Weighted clusters for the SU(4) Heisenberg model on the trellis lattice with centred triangles, J = (1, 1, 1, 1, 1)

SU(4) spins, each with four colours, sit on the infinite trellis lattice with centred triangles. Its 2D cell has four sites (A1, A2, B1, B2), and A1(1,0) is A1 shifted by (1,0) cells. Each cell's eleven bonds form five symmetry classes:
class 1, J₁ = 1: A1–A1(1,0), A2–A2(1,0) (making chains)
class 2, J₂ = 1: A1–A2, A1–A2(1,0) (making chains)
class 3, J₃ = 1: A1–A2(0,1) (making dimers)
class 4, J₄ = 1: A1–B1, A2–B2 (spokes, making dimers)
class 5, J₅ = 1: A1–B2, A1–B2(1,0), A2–B1, A2–B1(−1,0) (spokes, making chains)
H = Σ J Pᵢⱼ counts each bond once. Pᵢⱼ swaps two sites' colours. Bound the ground-state energy per site, e.

Bounds are rounded outwards (lower ones down, upper ones up). Unless stated otherwise, gaps and percentages come from the printed numbers.

Let p₁, p₂, p₃, p₄, p₅ be the means of ⟨P⟩ over each class. Then e = 0.5 p₁ + 0.5 p₂ + 0.25 p₃ + 0.5 p₄ + p₅. The contents of Young diagrams with at most four rows show 2p₁ + p₄ + 2p₅ ≥ −3 on a five-arm star (A1, B1, B2, A1(1,0), A1(−1,0), B2(1,0)) and 2p₂ + p₃ + p₄ + 2p₅ ≥ −3 on a six-arm star (A1, A2, B1, B2, A2(1,0), A2(0,1), B2(1,0)). Multiplying by 0.25 and 0.25 and summing gives e ≥ −1.5000.

Any state bounds e from above. These repeat a unit along the given cell vectors, perhaps with commuting or disjoint gates on top, so that interval arithmetic can evaluate them on the infinite lattice.
optimized unit | repeated by | e ≤
eight unentangled spins | (2,0) (1,−1) | 10⁻⁶
one 8-site cluster | (2,0) (1,−1) | −0.9417
one 8-site cluster joined by three 2-site gates | (2,0) (1,−1) | −0.9417

For Anderson's cluster bound, spread one cell's total couplings, 2 for p₁, 2 for p₂, 1 for p₃, 2 for p₄ and 4 for p₅, over the matching terms in a cluster, to make an operator W. Averaged over its symmetry copies, ⟨W⟩ = 4e in the ground state, so e ≥ λ/4 for its lowest eigenvalue λ. The weights can be tuned, and other terms added with weights that cancel over equivalent places, since neither changes that average. These are four of 20 clusters tried with tuned weights, each the best trade-off of bound and simplicity in its size range, except II, picked as a weaker contrast:
I, a class-5 bond with five of its seven neighbours: A1, B2, A2, A1(−1,0), A2(1,0), B2(1,0), A2(0,1)
II, B1 with its three neighbours and three further sites: B1, A1, A2(0,1), A2, A2(1,0), B1(1,0), B1(−1,0)
III, A1 with its eight neighbours: A1, B1, A2(0,1), A2, A2(1,0), B2, B2(1,0), A1(1,0), A1(−1,0)
IV, a class-5 bond with its seven neighbours and one further site: A1, B2, A2, A1(−1,0), B1, A2(1,0), B2(1,0), A1(1,0), A2(0,1), B2(−1,0)

The table has certified lower bounds on e, with the number of free weights in brackets. The gap is from a row's best bound to the best trial state's energy, relative to 1.6292, that state's depth below the infinite-temperature energy 0.6875.
cluster | sites | bonds by class | equal weights | tuned weights | added pair terms | added three-site terms | gap | seconds
I | 7 | 2+3+1+2+3 | −1.7628 | −1.5903 (6) | −1.5752 (9) | −1.5623 (20) | 38% | 0.7
II | 7 | 1+2+1+1+4 | −1.9938 | −1.9247 (1) | none free | none free | 60% | 0.4
III | 9 | 3+4+1+3+6 | −1.4901 | −1.1882 (5) | −1.1871 (6) | not run | 15% | 1
IV | 10 | 3+4+1+3+7 | −1.4495 | −1.1842 (13) | −1.1709 (25) | not run | 14% | 11
On IV, tuned weights close 52% of the gap from −1.4495 and added pair terms 2.6%.

Number the sites of IV from 1 to 10. Each row's terms share its weight evenly.
for | terms | equal weight | mean in a ground state of that W | tuned weight
p₁ | 1–4 | 2/3 | −0.048 | 1.02
p₁ | 1–8 | 2/3 | −0.660 | 0.99
p₁ | 3–6 | 2/3 | −0.344 | −0.01
p₂ | 1–3 | 0.5 | 0.211 | 0.88
p₂ | 1–6 | 0.5 | −0.156 | 0.86
p₂ | 3–4 | 0.5 | −0.649 | 0.13
p₂ | 6–8 | 0.5 | −0.681 | 0.13
p₃ | 1–9 | 1 | −0.729 | 1
p₄ | 1–5 | 2/3 | −0.138 | 1.82
p₄ | 2–3 | 2/3 | −0.790 | 0.09
p₄ | 6–7 | 2/3 | −0.744 | 0.09
p₅ | 1–2 | 4/7 | −0.106 | 1.57
p₅ | 1–7 | 4/7 | −0.614 | 1.57
p₅ | 2–4 | 4/7 | −0.964 | 0.16
p₅ | 3–5 | 4/7 | −0.573 | 0.24
p₅ | 4–10 | 4/7 | −0.863 | 0.11
p₅ | 5–6 | 4/7 | −0.462 | 0.23
p₅ | 7–8 | 4/7 | −0.996 | 0.12
Equal weights let p₅ be −0.996 on 7–8 but −0.106 on the equivalent 1–2. Tuning gives these two terms the weights 0.12 and 1.6, and both means become −0.648 in a mixture of the tuned W's lowest states. For the Young diagrams [4,3,2,1], [4,2,2,2], [3,3,2,2], [3,3,3,1], [5,3,1,1], W's lowest levels are −4.7371, −4.7366, −4.7107, −4.7091, −4.6627, and no other sector goes below the least of them. With these rounded weights, interval Cholesky factorization proves W ≥ −4.7372, so e ≥ −1.1843. The table's −1.1842 comes from a separate certificate, with the weights tuned to seven decimals.

That optimum still tells apart operators that the lattice makes equivalent. Added terms equalize the sets (a), (b) and (c) in turn, each the best of up to four tried, using seven of the twelve further free weights.
set | added terms | mean just before its turn | weight
(a) | P on 1–10 | 0.575 | 0.13
(a) | P on 2–8 | 0.079 | −0.09
(a) | P on 4–7 | 0.059 | −0.04
(b) | P on 2–7 | −0.255 | −0.09
(b) | P on 2–10 | 0.184 | 0.09
(c) | P on 2–6 | 0.661 | −0.01
(c) | P on 3–7 | 0.667 | 0.06
(c) | P on 3–10 | 0.635 | −0.01
(c) | P on 4–5 | 0.672 | 0.02
(c) | P on 5–8 | 0.593 | −0.06
The 18 earlier weights are now 0.97, 0.96, 0.07, 0.82, 0.84, 0.21, 0.13, 1, 1.76, 0.17, 0.07, 1.62, 1.56, 0.09, 0.34, 0.08, 0.27, 0.04. With this rounding, W ≥ −4.6854, so e ≥ −1.1714, a gain of 0.0129. With unrounded weights, the three steps bring 49%, 46% and 5% of the gain. The table's −1.1709 comes from a separate certificate, with all 25 free weights tuned to seven decimals.

The best lower bound is the table's entry for IV with added pair terms, whose certificate isn't printed. So −1.1709 ≤ e ≤ −0.9417, which is 0.9417 to 1.1709 below the unentangled state's 0.
uncertified mean | optimum of cluster IV | best trial state | difference × coefficient in e
p₁ | −0.1556 | 0.1015 | 0.1286
p₂ | −0.2464 | −0.3236 | −0.0386
p₃ | −0.1727 | 0.2500 | 0.1057
p₄ | −0.5977 | −0.8630 | −0.1327
p₅ | −0.6278 | −0.4617 | 0.1661
The last column adds up to 0.2291, which differs from cluster IV's gap of 0.2292 owing to rounding.

Retuning cluster I, without added terms, at other values of J₂ gives these bounds, beside some of its uncertified means:
J₂ | e ≥ | p₂
0.25 | −1.5268 | 0.12
0.5 | −1.5229 | −0.07
0.75 | −1.5436 | −0.26
1.25 | −1.6554 | −0.56
1.5 | −1.7291 | −0.61
2 | −1.8909 | −0.67